Is there a gap in a qubit chain with the move 0001 ↔ 1111?

Each site of an infinite chain has the states |0⟩, |1⟩, and H = Σhᵢ, where hᵢ acts on 4 consecutive sites as 2P₁ + P₂, with orthogonal projectors on
P₁: 2|0001⟩ − 3|1111⟩
P₂: the span of |0100⟩, |0101⟩
Bound Δ, the infimum of the positive spectrum over all finite defects and domain walls between zero-energy states.

All bounds are rounded outwards (lower ones down, upper ones up). The percentage width comes from the printed bounds, as does the percentage after “at least”, which is rounded down.

Up to period 3, the repeating patterns on which no term acts are 0 and 011.

Upper bounds. H maps a finite defect in such patterns only to other shapes and positions of it, and any positive level among these is at least Δ. A search of hundreds of defects for low levels gave these examples:
- …011011 1101 000… and …110110 000101 000… form a closed class, which stays in place. On it 13H = [[31,−12], [−12,34]]. Here the lowest level is (65 − 3√65)/26 ≤ 1.570.
- …011011 11 000… and …110110 0001 000… form a closed class, which stays in place. On it 13H = [[18,−12], [−12,21]]. Here the lowest level is (39 − 3√65)/26 ≤ 0.5698.
- …011011 111 000…, …101101 0001 000… and …110110 00011 000… form a closed class, which stays in place. On it 13H = [[36,−12,−12], [−12,34,0], [−12,0,8]]. Here the lowest level is (26 − 2√133)/13 ≤ 0.225760.

On 5 sites, h₁+h₂ splits the strings on which it acts into connected classes:
00001 01111 (and 1 more with this spectrum): [[8,−12], [−12,18]]/13, eigenvalues 0, 2
00011 10001 11111: [[8,0,−12], [0,8,−12], [−12,−12,36]]/13, eigenvalues 0, 8/13, 44/13
00100 (and 7 more with this spectrum): 1

On 7 sites, h₁+h₂+h₃+h₄ has these lowest classes:
0000001 0001111 1000111 1100011 1110001 1111111: [[8,−12,0,0,0,0], [−12,26,0,0,0,−12], [0,0,8,0,0,−12], [0,0,0,8,0,−12], [0,0,0,0,8,−12], [0,−12,−12,−12,−12,72]]/13, characteristic polynomial x(13x − 8)²(2197x³ − 19266x² + 36192x − 7712), eigenvalues 0, 0.244, 8/13 (×2), 2.32, 6.21
0000011 0010001 0011111 (and 4 more with this spectrum): [[8,0,−12], [0,21,−12], [−12,−12,36]]/13, characteristic polynomial 169x³ − 845x² + 924x − 144, eigenvalues 0.186, 1.30, 3.51
0000100 0111100 (and 5 more with this spectrum): [[21,−12], [−12,18]]/13, characteristic polynomial 13x² − 39x + 18, eigenvalues (39 − 3√65)/26, (39 + 3√65)/26
0000111 0100011 0110001 0111111: [[8,0,0,−12], [0,21,0,−12], [0,0,8,−12], [−12,−12,−12,54]]/13, characteristic polynomial (13x − 8)(169x³ − 1079x² + 1302x − 144), eigenvalues 0.123, 8/13, 1.44, 4.82
0001110 1000110 1100010 1111110: [[8,0,0,−12], [0,8,0,−12], [0,0,8,−12], [−12,−12,−12,54]]/13, eigenvalues 0, 8/13 (×2), 62/13
0010000 (and 29 more with this spectrum): 1
0100001 0101111: [[21,−12], [−12,31]]/13, eigenvalues 1, 3

Lower bounds. Let εₘ be the least nonzero level of m consecutive terms with open ends. Terms more than 3 apart commute, so their products are ≥ 0, and ‖h‖ ≤ 2. Squaring the block and adding its translates, as Knabe did, then gives Δ ≥ (mεₘ − 3² × 2)/(m − 3), which no length below makes positive. More flexibly, a semidefinite program makes Σᵢⱼhᵢhⱼ/(m − |i − j|) − γΣhᵢ/m + Y⊗1 − 1⊗Y ≥ 0 on the block, where Y acts on the excited states of m − 1 terms, within each class of strings that they connect. Over all translates Y cancels and only distant products are missing, so H² ≥ γH and Δ ≥ γ.
m | largest matrix | εₘ ≥ | in the class of | unknowns in Y | γ | seconds
4 | 6 | 0.1228 | 0000111 | 43 | fails (≈ −2.1) | 0.06
5 | 9 | 0.0502 | 00000001 | 126 | fails (≈ −0.96) | 0.4
6 | 13 | 0.0502 | 000000001 | 340 | fails (≈ −0.050) | 0.2
7 | 19 | 0.0502 | 0000000010 | 839 | 0.184 | 4
8 | 28 | 0.0502 | 01100000001 | 2001 | 0.225759 | 10
9 | 41 | 0.0502 | 001100000001 | – | not run | 0.5

What mattered at m = 7. Each version of that inequality is limited by a worst block state (uncertified), whose products at distance 0, 1, … add up to about the best γ, in units of its energy. With Y = 0 it has ≈0, <1, 27, 27, 3, 23, 20% of its energy on successive terms (averaged over degenerate states), whereas Y forces equal shares.
version | % of its energy in the leading parts of h | products by distance | γ
Y = 0 | P₁: 100, the rest: <1 | 1.998, 0.518, −0.837, −2.695, ≈0, ≈0, ≈0 | none
no products beyond distance 3 | P₁: 76, P₂: 24 | 1.758, −0.681, −0.853, −0.732 | none
full | P₁: 76, P₂: 24 | 1.762, −0.638, −1.172, 0.066, 0.133, 0.022, 0.012 | 0.184

So 0.225759 ≤ Δ ≤ 0.225760, a width of under 0.001% of the upper bound. The level ε₉ ≤ 0.0503, with ≈0, ≈0, ≈0, 11, 26, 29, 28, 3, 3% of its energy on successive terms (averaged over its degenerate states), lies at least 77% below Δ: the ends put it inside the bulk gap.